12 repelling beads joined by 11 springs into a tree

Classical beads a to l move in a plane. Each of the springs ab, bc, bl, cd, de, dg, di, dj, dk, ef, gh has the energy r²/2, and each of the 66 pairs of beads adds −ln r, r being their distance. Springs can cross. Enclose the lowest energy E₀.

Bounds are rounded outwards (lower ones down, upper ones up), the best c down, and energies in other dimensions up. Unless stated otherwise, gaps come from the printed bounds.

For any w > 0, −ln r ≥ m(w) − wr²/2 with m = (1 + ln w)/2, and equality at w = 1/r². Giving each pair a weight w leaves Σ m(w) plus a quadratic form in the positions, with the matrix Ω = L − L(w), where L is the springs' graph Laplacian and L(w) that of the weights. So Ω ⪰ 0 proves E₀ ≥ Σ m(w).

Equal weights. The degrees are 1, 3, 2, 6, 2, 1, 2, 1, 1, 1, 1, 1, and det(λ − L) = λ(λ − 1)³(λ² − 3λ + 1)(λ⁶ − 16λ⁵ + 90λ⁴ − 223λ³ + 246λ² − 104λ + 12). Its lowest nonzero root, 0.18118, must cover the eigenvalue 12w of L(w), so w = 0.01509 (rounded down) and E₀ ≥ −105.40.

Paths. There are 11, 21, 17, 13, 4 pairs at graph distances D = 1, 2, 3, 4, 5. Try w = c/D². By Cauchy–Schwarz a pair's r² is at most D times the sum of r² along a shortest path, so it loads each spring there by c/D, shared equally among such paths. The loads, divided by c, are
cd: 1 + 6/2 + 9/3 + 12/4 + 4/5 = 10.8
bc: 1 + 3/2 + 7/3 + 12/4 + 4/5 = 8.6333
de dg: 1 + 6/2 + 7/3 + 4/4 + 2/5 = 7.7333
di dj dk: 1 + 5/2 + 3/3 + 2/4 = 5
ef gh: 1 + 1/2 + 5/3 + 2/4 + 2/5 = 4.0667
ab bl: 1 + 2/2 + 1/3 + 5/4 + 2/5 = 3.9833
Loads up to 1 keep Ω ⪰ 0, so c ≈ 0.09259. The unrounded c gives m ≈ −0.6898, −1.3829, −1.7884, −2.0761, −2.2992 and E₀ ≥ −103.22. Testing Ω directly allows c = 0.1472, for −87.92.

Free weights. E is convex in the Gram matrix of the beads, so its minimum in 11 dimensions is easy to find, and its unrounded distances give the best w, here rounded down.
pairs | D | r | w | m | r in 2D
ab bl | 1 | 1.749 | 0.326 | −0.0604 | 1.75
bc | 1 | 3.203 | 0.0974 | −0.6645 | 3.21
cd | 1 | 3.890 | 0.066 | −0.8591 | 3.95
de dg | 1 | 3.034 | 0.108 | −0.6128 | 3.16
di dj dk | 1 | 1.747 | 0.327 | −0.0589 | 1.48–1.55
ef gh | 1 | 1.861 | 0.288 | −0.1224 | 1.88
ac cl | 2 | 4.765 | 0.044 | −1.0618 | 4.78
al | 2 | 1.912 | 0.273 | −0.1491 | 1.90
bd | 2 | 7.092 | 0.0198 | −1.4610 | 7.16
ce cg | 2 | 6.266 | 0.0254 | −1.3365 | 6.42
ci cj ck | 2 | 4.309 | 0.0538 | −0.9612 | 3.55–5.43
df dh | 2 | 4.895 | 0.0417 | −1.0886 | 5.04
eg | 2 | 4.644 | 0.0463 | −1.0363 | 4.91
ei ej ek gi gj gk | 2 | 3.504 | 0.0814 | −0.7542 | 2.51–4.68
ij ik jk | 2 | 2.982 | 0.112 | −0.5946 | 2.57–2.77
ad dl | 3 | 8.611 | 0.0134 | −1.6563 | 8.68
be bg | 3 | 9.314 | 0.0115 | −1.7327 | 9.47
bi bj bk | 3 | 7.351 | 0.0185 | −1.4950 | 6.63–8.64
cf ch | 3 | 7.960 | 0.0157 | −1.5770 | 8.14
eh fg | 3 | 6.174 | 0.0262 | −1.3210 | 6.46
fi fj fk hi hj hk | 3 | 5.199 | 0.0369 | −1.1498 | 4.25–6.55
ae ag el gl | 4 | 10.780 | 0.0086 | −1.8780 | 10.72–11.15
ai aj ak il jl kl | 4 | 8.833 | 0.0128 | −1.6792 | 7.96–10.15
bf bh | 4 | 10.887 | 0.00843 | −1.8880 | 11.07
fh | 4 | 7.461 | 0.0179 | −1.5115 | 7.78
af ah fl hl | 5 | 12.309 | 0.0066 | −2.0103 | 12.19–12.78
Ω has the diagonal 0.275, 2.135, 1.505, 4.607, 1.233, 0.478, 1.233, 0.478, 0.115, 0.115, 0.115, 0.275, and exact elimination finds only the positive pivots 0.275, 0.482, 0.189, 0.776, 0.815, 0.004, 0.176, 0.0009, 0.002, 0.001, 0.0004. So E₀ ≥ −76.98. Weights of 14 digits (0.02 s) give −76.92, and with the best of 150 descents in 2D,
−76.92 ≤ E₀ ≤ −75.86.

Relative to the spring energy, which the virial theorem fixes at 33, the gap is 90% with equal weights, 83% with paths, 37% with the best c and 3.2% with free weights. The relaxed optimum spans 6 dimensions (numerically), with Σx² = 212, 38.6, 4.45, 4.45, 1.83, 0.867 along its principal axes. The trial has Σx² = 221, 48.0. Of the gap, from unrounded values, 0.2% is the quadratic form Ω, and the tangents lose 99.8%, led by the rows of ei (43.3%), fi (21.1%) and ci (12.3%). The best energies found in 1D (−58.94) and in 3D (−76.58) obey the same bound.